Rydberg blockade on a 17-site patch of the kagome lattice, at detuning Δ = 2

17 atoms sit on a triangular grid of spacing 1 (dots are empty):
 .   1   2   .
   3   .   4
 5   6   7   8
   .   9   .
10  11  12  13
  14   .  15
 .  16  17   .
A radius of 1.9 blockades 44 pairs. No such pair may be doubly excited. In units of half the Rabi frequency, H = −Σ σˣᵢ − Δk on the allowed configurations, where k counts excited atoms and Δ = 2. Bound the lowest energy E₀.

Bounds, including those on Hψ/ψ, ⟨k⟩ and the cliques' levels, are rounded outwards (lower ones down, upper ones up) unless marked ≈. Widths come from the printed bounds.

Keeping the blockade only inside the cliques {1,4,6}, {2,3,7}, {5,9,10}, {8,13}, {11,14,16}, {12,15,17} enlarges the space, which can only lower the energy. Each clique is then a superatom whose drive grows as √size, with lowest level −(2 + √(4 + 4×3))/2 = −3 and −(2 + √(4 + 4×2))/2 > −2.733, so E₀ ≥ −5×3 − 2.733 = −17.733.

Off-diagonal elements are ≤ 0, so E₀ ≥ min Hψ/ψ for any ψ > 0 (Barta). The N(k) configurations with k excitations leave at most F(k) atoms free to be excited. Take ψ = 1.04ᵏ. Then Hψ/ψ (last column) is lowest for an excited set that leaves the most free:
k | N | such a set | its free atoms | F | −k/1.04 − 2k − 1.04F ≥
0 | 1 | {} | {1…17} | 17 | −17.68
1 | 17 | {1} | {5,7…17} | 12 | −15.45
2 | 92 | {1,5} | {7,8,11…17} | 9 | −15.29
3 | 190 | {1,5,7} | {11,13…17} | 6 | −15.13
4 | 145 | {1,5,7,13} | {11,14,16,17} | 4 | −16.01
5 | 37 | {1,5,7,11,13} | {17} | 1 | −15.85
6 | 2 | {1,5,7,11,13,17} | {} | 0 | −17.77
So this ψ gives E₀ ≥ −17.77. From above, ψ = 2.6ᵏ weights the rows by N×6.76ᵏ ≈ 1, 115, 4204, 58,694, 302,799, 522,318, 190,858. The unrounded weights give ⟨k⟩ ≥ 4.775, so E₀ ≤ −(2 + 2/2.6)⟨k⟩ ≤ −13.22.

Now let ψ be any function of k. Barta gives E₀ ≥ −15.91 if every ratio r(k) = ψ(k+1)/ψ(k) has F(k)r(k) ≤ 15.91 − 2k − k/r(k−1). Rounding each down:
  r(0) = 15.91/17 → 0.935
  r(1) = (15.91 − 2 − 1/0.935)/12 → 1.07
  r(2) = (15.91 − 4 − 2/1.07)/9 → 1.115
  r(3) = (15.91 − 6 − 3/1.115)/6 → 1.203
  r(4) = (15.91 − 8 − 4/1.203)/4 → 1.146
  r(5) = (15.91 − 10 − 5/1.146)/1 → 1.546
and finally 15.91 − 12 − 6/1.546 ≈ 0.029 ≥ 0. This is a tridiagonal eigenproblem with squared off-diagonals (k+1)F(k) = 17, 24, 27, 24, 20, 6. Rayleigh's upper bound replaces F(k) by its mean (k+1)N(k+1)/N(k), giving 17, 2²×92/17 ≈ 21.6, 3²×190/92 ≈ 18.6, 4²×145/190 ≈ 12.2, 5²×37/145 ≈ 6.38, 6²×2/37 ≈ 1.95.

Or each excited atom brings its own factor:
atoms | neighbours | factor | true occupation ≈
1, 2, 16, 17 | 1: {2,3,4,6} | 1.15 | 0.42
5, 8, 10, 13 | 5: {3,6,9,10} | 1.15 | 0.42
3, 4, 14, 15 | 3: {1,2,5,6,7} | 0.69 | 0.003
6, 7, 11, 12 | 6: {1,3,4,5,7,9,11} | 1.15 | 0.41
9 | 9: {5,6,7,8,10,11,12,13} | 0.69 | <0.0001
Of the 484 configurations, none is worse than the first of these three:
  none excited, all free: −12×1.15 − 5×0.69 ≥ −17.250
  {3,4,9,14,15} excited, none free: −10 − 5/0.69 ≥ −17.247
  {2,6,8,10,12,16} excited, none free: −12 − 6/1.15 ≥ −17.218
So E₀ ≥ −17.250, against −17.77 with one factor.

Barta's and Rayleigh's bounds, each optimized separately, with parameters counted after symmetry and widths relative to the 2.5475 that driving provably gains below −12:
  ψ(k), from the two tridiagonal eigenvalues (6 parameters): [−15.9050, −13.4639], 95.8%
  a factor per excited atom (5 parameters): [−17.2287, −14.0136], 126%
  × a function of k (10 parameters): [−15.6841, −14.0386], 65%
  × a factor per free atom (15 parameters): [−14.7852, −14.4822], 12%
  × pair factors at distance 2 in the blockade graph (30 parameters, 0.1 s): [−14.6324, −14.5175], 4.5%
  eigenvector (all 484 configurations): [−14.5476, −14.5475]

With 30 parameters, the ψ found by minimizing ⟨H⟩ has min Hψ/ψ ≈ −37.89, while Barta's best ψ has ⟨H⟩ ≈ −14.39.

Eigenvectors also give E₀ ≥ −13.3222 at Δ = 1.75 and −15.8218 at 2.25. By concavity in Δ, the ground state's ⟨k⟩ lies between 4(14.5475 − 13.3222) = 4.9012 and 4(15.8218 − 14.5475) = 5.0972.